Josephson array at offset charge 1/2 on the strained honeycomb lattice: moment bootstrap

On the infinite strained honeycomb lattice (zigzag chains, joined by vertical bonds), each site has a phase θ and an integer charge n = −i∂/∂θ. A site has 2 zigzag bonds and 1 vertical bond. With ν = n − 1/2 and θ_ij = θ_i − θ_j,
H = ½ Σ ν_i² − 0.05 Σ_zigzag cos θ_ij − 0.1 Σ_vertical cos θ_ij.
Bound the ground-state energy per site, e.

Bounds and proved ranges are rounded outwards (lower ends down, upper ends up). Gaps come from the rounded bounds.

A first lower bound is an uncertainty relation. Let C + iS = 0.05 Σ_zigzag exp i(θ − θ_j) + 0.1 exp i(θ − θ_vertical) around a site, so that C² + S² ≤ 0.04. For A = ν − i(0.9)S, A†A ≥ 0 reads ν² ≥ 0.9C − 0.81S². A site's energy is at least ½ν² − ½C ≥ 0.405C² − 0.05C − 0.0162, so e ≥ −0.018. Using instead ν² ≥ 1/4 and C ≤ 0.2 gives 0.025.

Trial states give the upper bounds 0.0974 from a mean-field product with ⟨n⟩ = 0.50 and |⟨exp iθ⟩| = 0.55; 0.0939 from a product of clusters of 4 sites.

The bootstrap works with the moments of a large periodic lattice's ground state, which stays a ground state when averaged over the space group, complex conjugation, the global phase and (θ, ν) → (−θ, −ν). Let 1 be a neighbour of site 0 across a zigzag bond and 2 be a neighbour across a vertical bond, with a prime for another such neighbour, and average over the choices. Products are Weyl-ordered. Then
e = ½⟨ν²⟩ − 0.05⟨cos(θ₀ − θ₁)⟩ − 0.05⟨cos(θ₀ − θ₂)⟩.
Minimizing this under constraints that the ground state obeys gives a lower bound. For any operators O, the matrix ⟨O†O′⟩ is positive (positivity), and ⟨[H, O]⟩ = 0 (stationarity). As no O can lower the energy, the matrix G(O, O′) = ½⟨O†[H, O′] + O′†[H, O]⟩ is positive too (stability). For example,
⟨[H, ν₀ exp i(θ₀ − θ₁)]⟩ = −0.025 − 0.025⟨cos(θ₁ − θ₁′)⟩ − 0.05⟨cos(θ₁ − θ₂)⟩ − ⟨ν₀ν₁ cos(θ₀ − θ₁)⟩ + ⟨ν₀² cos(θ₀ − θ₁)⟩ + 0.025⟨cos(2θ₀ − 2θ₁)⟩ + 0.025⟨cos(2θ₀ − θ₁ − θ₁′)⟩ + 0.05⟨cos(2θ₀ − θ₁ − θ₂)⟩ = 0
⟨[H, ν₀ exp i(θ₀ − θ₂)]⟩ = −0.05 − 0.05⟨cos(θ₁ − θ₂)⟩ − ⟨ν₀ν₂ cos(θ₀ − θ₂)⟩ + ⟨ν₀² cos(θ₀ − θ₂)⟩ + 0.05⟨cos(2θ₀ − 2θ₂)⟩ + 0.05⟨cos(2θ₀ − θ₁ − θ₂)⟩ = 0
G(ν, ν) = 0.05⟨cos(θ₀ − θ₁)⟩ + 0.05⟨cos(θ₀ − θ₂)⟩
G(exp(iθ), exp(iθ)) = 1/2
G(ν exp(iθ), ν exp(iθ)) = 1/8 + (3/2)⟨ν²⟩ + 0.05⟨cos(θ₀ − θ₁)⟩ + 0.05⟨cos(θ₀ − θ₂)⟩
G(exp(iθ), ν exp(iθ)) = 1/4 + ⟨ν²⟩

The first rung is positivity for the operators 1, ν₀, and ν_j and exp ±iθ_0j for the 3 neighbours j of site 0. Later rungs add stationarity and stability, which grow with the moments in use, and these groups of operators (not counting any that the first rung has):
phases (19 operators): exp iθ within three steps
far (51 operators): ν and exp iθ_ij on bonds with an end within two steps
two-step (18 operators): exp iθ_ik for two-step paths ijk that contain site 0
doubles (24 operators): exp 2iθ_ij on bonds at site 0, and exp ±i(θ_ji + θ_jk) for paths ijk that contain site 0
kicks (20 operators): exp iθ_i times 1, ν_i, ν_j or exp iθ_ij on the same bonds
currents (12 operators): ν_i exp ±iθ_ij there
integers: ⟨O†N(N − 1)O′⟩ is positive for phase factors O, as N = n₀ or n₀ + n_j is a whole number
Each dual certificate is checked in interval arithmetic. Its residual is controlled by a priori bounds from ⟨ν²⟩ ≤ 0.46, which holds because e is at most the energy of n = 0.

Each row keeps the earlier constraints. Where there was a choice, the first column shows the gap that each candidate would leave, and the best was taken. Gaps to 0.0939 are relative to the best trial state's gain over the state n = 0, which is 1/8 − 0.0939 = 0.0311.
gap if added | added | moments | largest matrix | e ≥ | gap | seconds (other candidates excluded)
– | first rung | 13 | 11 | −0.0127 | 343% | 0.01
phases 343%, far 338%, two-step 330%, doubles 325%, kicks 317%, currents 317%, integers 104%, stationarity 343%, stability 343% | integers | 57 | 11 | 0.0615 | 104% | 0.03
phases 104%, far 95%, two-step 92%, doubles 81%, kicks 42%, currents 45%, stationarity 103%, stability 104% | kicks | 72 | 20 | 0.0807 | 42% | 0.06
phases 30%, far 42%, two-step 42%, doubles 42%, currents 38%, stationarity 40%, stability 40% | phases | 122 | 35 | 0.0846 | 30% | 0.06
far 30%, two-step 30%, doubles 30%, currents 25%, stationarity 29%, stability 29% | currents | 124 | 35 | 0.0862 | 25% | 0.07
far 25%, two-step 24%, doubles 24%, stationarity 25%, stability 25% | two-step | 208 | 41 | 0.0864 | 24% | 0.1
far 24%, doubles 24%, stationarity 24%, stability 24% | doubles | 307 | 65 | 0.0864 | 24% | 0.2
far 24%, stationarity 24%, stability 24% | far | 597 | 116 | 0.0865 | 24% | 0.7
stationarity 23%, stability 23% | stability | 954 | 116 | 0.0867 | 23% | 2
– | stationarity | 954 | 116 | 0.0869 | 23% | 2
The last rung has 121 stationarity equations. Its gap is 314% without integers, 24% without currents, 24% without doubles, 24% without far and still 23% without any one of kicks, stability, two-step, stationarity or phases.

Some optimal moments of the first and last rungs follow. They are uncertified, and quantities at an optimum use their unrounded values. Extremizing a moment on the last rung, with the energy held below the best trial state's, proves a range for it. A dash marks a first-rung moment that isn't in e.
moment | first rung | last rung | proved range
⟨ν²⟩ | 0.023 | 0.255 | 0.251 to 0.273
⟨cos(θ₀ − θ₁)⟩ | 0.23 | 0.37 | 0.12 to 0.43
⟨cos(θ₀ − θ₂)⟩ | 0.25 | 0.44 | 0.24 to 0.53
⟨ν₀ν₁⟩ | – | −0.03 | −0.16 to 0.10
⟨cos(2θ₀ − 2θ₁)⟩ | – | −0.02 | −0.06 to 0.07
At the last optimum, G(exp(iθ), ν exp(iθ))² ≤ G(exp(iθ), exp(iθ)) G(ν exp(iθ), ν exp(iθ)) reads 0.505² ≤ 0.500 × 0.547. In all, 0.0869 ≤ e ≤ 0.0939.

With integers, kicks, phases, currents and two-step added, at other Josephson couplings:
factor | e ≥ | trial state's e | ⟨ν²⟩
1/4 | 0.1158 | 0.1178 | 0.2499 to 0.2563
1/2 | 0.1063 | 0.1102 | 0.249 to 0.265
2 | 0.042 | 0.058 | 0.249 to 0.344
4 | −0.059 | −0.030 | 0.25 to 0.47